Band gap of a local-pseudopotential model of virtual-crystal Ga0.8Al0.2As in the zincblende structure

The lattice is face-centred cubic (F4̄3m), with a = 5.64 Å. In conventional axes, a primitive cell has Ga0.8Al0.2 at (0, 0, 0), and As at (1/4, 1/4, 1/4). Reciprocal vectors G = (h, j, l) have integer entries that are all even or all odd, and a position τ has phase G·τ = 2π(hτ₁ + jτ₂ + lτ₃).

In eV, an electron has H = 4.73 |k + G|² + V, where |G|² = h² + j² + l², with no spin–orbit coupling and no cutoff on G. V(G) is the mean of w exp(−iG·τ) over the two atoms' positions τ. The model's form factors w vanish except at these G and their images under symmetry:

G | G² | w of Ga0.8Al0.2 | w of As
(1, 1, 1) | 3 | −2.15 | −4.05
(2, 0, 0) | 4 | −1.49 | −2.91
(2, 2, 0) | 8 | 0.44 | −0.07
(3, 1, 1) | 11 | 0.92 | 0.76

The lowest four bands Eₙ(k) are filled. Bound the gap Δ = min E₅(k) − max E₄(k) over the whole zone.

Bounds on V, |k| and the bands are rounded outwards (lower ones down, upper ones up), and scaled squared distances up. Unless stated otherwise, percentages and bounds on Δ come from the printed numbers.

Each species' structure factor gives the Fourier coefficients:

G | count | Σ exp(−iG·τ), Ga0.8Al0.2 | Σ exp(−iG·τ), As | V(G)
(1, 1, 1) | 8 | 1 | i | −1.075 − 2.025i
(2, 0, 0) | 6 | 1 | −1 | 0.71
(2, 2, 0) | 12 | 1 | 1 | 0.185
(3, 1, 1) | 24 | 1 | −i | 0.46 − 0.38i

With their counts, the sizes add up to about 39.1, and subdividing the cell proves V ≥ −17. Symmetry and time reversal leave 1/48 of the zone, a polyhedron with corners Γ = (0, 0, 0), L = (1/2, 1/2, 1/2), X = (1, 0, 0), U = (1, 1/4, 1/4), K = (3/4, 3/4, 0) and W = (1, 1/2, 0). There |k| ≤ 1.119, so beyond a cutoff H ≥ d(G) = 4.73(|G| − 1.119)² − 17. Once every d exceeds 15, the Ritz matrix minus Σ V|G⟩⟨G|V/(d − 15) over omitted waves (Schur) is a lower matrix, whose levels below 15 eV are lower bounds. Where a coarse search puts the edges, the two matrices give:

waves | next G² | least d | E₄ at Γ | E₅ at Γ
27 | 11 | 6 | ≤ 9.19, no lower bound | ≤ 10.88, no lower bound
59 | 16 | 22 | [8.65, 8.87] | [10.41, 10.63]
137 | 27 | 62 | [8.803, 8.818] | [10.563, 10.576]
283 | 43 | 123 | [8.811955, 8.812011] | [10.570693, 10.570737]

With 283 waves, the main points of the zone have these levels.

k | levels for V = 0 | lower bands, roughly | E₄ | E₅
Γ | 0, 14.19 (×8) | −3.3, 8.8, 8.8 | [8.81, 8.82] | [10.57, 10.58]
L | 3.55 (×2), 13.01 (×6) | −1.8, 2.9, 7.9 | [7.89, 7.90] | [10.64, 10.65]
X | 4.73 (×2), 9.46 (×4) | −1.2, 2.8, 6.5 | [6.53, 6.54] | [10.58, 10.59]
W | 5.91 (×4), 15.37 (×4) | −1.2, 3.0, 5.6 | [5.92, 5.93] | [13.68, 13.69]
U | 5.32 (×3), 10.05 (×2) | −1.3, 3.0, 5.4 | [6.91, 6.92] | [11.18, 11.19]

In between, H(k) − 4.73|k|² is affine in k. So on a tetrahedron, the top Ritz value in the centre's four valence states is convex, and its corner values bound E₄ from above. For E₅, add to the lower matrix a large multiple of the projector on the centre's four lowest states. That has rank four, so the least eigenvalue μ is still at most E₅. For any point c, μ − 4.73|k − c|² is concave in k, so its least value at the corners bounds the whole cell. With rounded entries, twelve tetrahedra give E₅ ≥ 9.63:

corners (worst 6 cells) | μ there | c | 4.73 × squared distance to c | least difference
(1/2, 1/4, 0), L, U, W | 12.25, 9.74, 10.68, 13.18 | (0.62, 0.44, 0.44) | 1.16, 0.11, 1.03, 1.62 | 9.63
(1/2, 1/4, 0), L, K, W | 12.26, 9.74, 10.76, 13.16 | (0.55, 0.55, 0.39) | 1.16, 0.09, 1.10, 1.69 | 9.65
(1/2, 1/8, 1/8), L, U, (1/2, 1/4, 0) | 11.68, 9.85, 10.78, 12.11 | (0.62, 0.44, 0.44) | 1.01, 0.11, 1.03, 1.16 | 9.74
(3/8, 3/8, 0), L, K, (1/2, 1/4, 0) | 12.45, 9.88, 11.09, 12.29 | (0.54, 0.54, 0.42) | 1.10, 0.05, 1.26, 1.24 | 9.83
(1/2, 1/4, 0), X, U, W | 12.28, 9.85, 10.73, 13.48 | X | 1.48, 0, 0.60, 1.19 | 9.85
Γ, (1/2, 0, 0), (1/2, 1/8, 1/8), (1/2, 1/4, 0) | 9.96, 11.18, 11.67, 12.12 | Γ | 0, 1.19, 1.34, 1.48 | 9.96

Conversely, E₄ ≥ 8.811955 at Γ and E₅ ≤ 10.570737 there too, so Δ ≤ 1.758782. The slack is the distance to that, as a share of its size. Now bisect the worst cell repeatedly, each half keeping its parent's bound if that is better. Here the corner values and distances aren't rounded.

tetrahedra | max E₄ ≤ | min E₅ ≥ | Δ ≥ | slack | time
3 + 3 | 12.66 | 8.73 | −3.93 | 323% | 0.5 s
12 + 12 | 10.21 | 9.64 | −0.57 | 132% | 2.8 s
50 + 50 | 8.99 | 10.20 | 1.21 | 31% | 13 s
200 + 200 | 8.8154 | 10.5700 | 1.7546 | 0.24% | 54 s
600 + 200 | 8.81202 | 10.57005 | 1.75803 | 0.043% | 71 s

So 1.75803 ≤ Δ ≤ 1.758782 eV in this model. Before rounding, the cutoff's uncertainty in the two levels behind the upper bound makes up 13% of this interval. Discarding the cells whose bounds rule them out puts the maximum within 0.055 of Γ and the minimum within 0.0068 of Γ, up to symmetry. The direct gap at Γ is at most 10.570737 − 8.811955 = 1.758782, and so within 0.000752 of Δ.

Measured from E₄ at Γ, band 5 at three of these points depends on the form factors as follows.

w set to 0 at | Γ | L | X
no shell | [1.75, 1.77] | [1.82, 1.84] | [1.76, 1.78]
G² = 3 | [0.00, 0.01] | [−0.74, −0.73] | [−4.01, −4.00]
G² = 4 | [1.71, 1.72] | [1.08, 1.09] | [0.68, 0.69]
G² = 8 | [1.15, 1.16] | [1.54, 1.55] | [1.72, 1.73]
G² = 11 | [0.00, 0.01] | [−0.08, −0.07] | [0.45, 0.46]